Extinction rate of a population with threshold infection, pair reproduction and triplet annihilation

Each site of an infinite chain is empty (0) or holds a particle (1). Strings of adjacent sites change as follows:
1 → 0 at rate 1
100 → 110, 001 → 011 and 101 → 111 at rate 0.75 each
110 → 111 and 011 → 111 at rate 0.5 each
111 → 000 at rate 2
Bound the gap α above the empty state: the supremum of the rates at which the mean particle number decays exponentially from every finite start.

Bounds are rounded outwards (lower ones down, upper ones up). The percentage width comes from the printed bounds.

Let [w] count the occurrences of a pattern w, with * for any site, and let a prime denote the expected rate of change. Empty sites can be eliminated, as in [10] = [1] − [11]. Then
[1]′ = 0.5[1] − 0.5[11] − 0.75[1*1] − 6.25[111]
[11]′ = 1.5[1] − 2.5[11] − 5[111] + 0.5[1*11] + 0.5[11*1] − 5[1111]
[1*1]′ = 2.5[11] − 2[1*1] − 4.5[111] + 1.5[1**1] − 1.5[1*11] − 1.5[11*1] − 2.5[1111] + 0.5[1**11] − 2.5[1*111] + 0.5[11**1] − 2.5[111*1]
[111]′ = 2.5[11] + 0.75[1*1] − 8.25[111] + 0.5[1*11] + 0.5[11*1] − 5[1111] + [11*11] − 5[11111]

Lower bounds. These equations need not close. It is enough to find a combination F, at least a multiple of the particle number, with F′ ≤ −γF in every finite configuration; then α ≥ γ.
- F = [1] has F′ = 0.5[1] − 0.5[11] − 0.75[1*1] − 6.25[111]. On the configurations 1, 11, 101, 111, 1001, 1011, 1101, 1111, −F′/F is −0.50, −0.25, −0.13, 2.17, −0.50, −0.08, −0.08, 3.38. In general −F′ + 0.5F = 0.5[11] + 0.75[101] + 7[111] ≥ 0, which does not show decay.
- F = 10[1] − 7[11] = 3[1] + 7[01] has F′ = −5.5[1] + 12.5[11] − 7.5[1*1] − 27.5[111] − 3.5[1*11] − 3.5[11*1] + 35[1111]. On the configurations 1, 11, 101, 111, 1001, 1011, 1101, 1111, −F′/F is 0.55, −0.12, 0.93, 1.66, 0.55, 0.65, 0.65, 1.39. In general −F′ + 0.12F = 0.03[1] + 14.17[101] + 0.33[111] + 3.5[0010] + 3.17[0100] + 28[0111] + 0.33[1101] ≥ 0, which does not show decay.
- F = 100[1] − 45[11] − 35[1*1] + 14[111] = 34[1] + 31[01] + 35[001] + 21[011] has F′ = −17.5[1] + 10[11] + 5.5[1*1] − 358[111] − 52.5[1**1] + 37[1*11] + 37[11*1] + 242.5[1111] − 17.5[1**11] + 87.5[1*111] − 17.5[11**1] + 14[11*11] + 87.5[111*1] − 70[11111]. On the configurations 1, 11, 101, 111, 1001, 1011, 1101, 1111, −F′/F is 0.18, 0.16, 0.18, 2.04, 0.44, 0.24, 0.24, 2.16. In general −F′ − 0.16F = 0.1[1] + 1.5[101] + 6.46[111] + 223.5[0111] + 53.9[1001] + 14.1[1011] + 1.4[00010] + 70[00111] + 15.5[01101] + 84[01111] + 16.1[10011] + 17.5[11001] + 21[11011] + 54.5[11100] ≥ 0, so α ≥ 0.16.

Upper bounds. Ending the process once its particles span more than 3 sites only speeds the decay. The shapes 1, 11, 101, 111 then have the generator G = [[−2.5,1.5,0,0], [2,−4.5,0,2.5], [2,0,−4.25,0.75], [0,2,1,−7.5]]. The vector f = (18, 16, 13, 7) has −Gf = (21, 18.5, 14, 7.5) ≤ 1.17f, so α ≤ 1.17. Widths 2, 4, 6, 9, 12 with f optimized give 1.51, 0.882, 0.717, 0.661, 0.6504 (the last in 4 s).

An F with F′ ≥ −γF likewise gives α ≤ γ. Linear programs over the patterns up to each length, verified in integers, give:
length | α ≥ | α ≤ | seconds
1 | fails (≈ −0.50) | 7.00 | 0.2
2 | fails (≈ −0.11) | 2.53 | 0.2
3 | 0.171 | 1.52 | 0.2
4 | 0.609 | 1.04 | 0.3
5 | 0.633 | 0.786 | 0.4
6 | 0.6425 | 0.717 | 0.8
8 | 0.6474 | 0.668 | 14

So 0.6474 ≤ α ≤ 0.6504, a width of 0.46% of the upper bound. Of the lengths tried, 3 is the first to prove exponential extinction.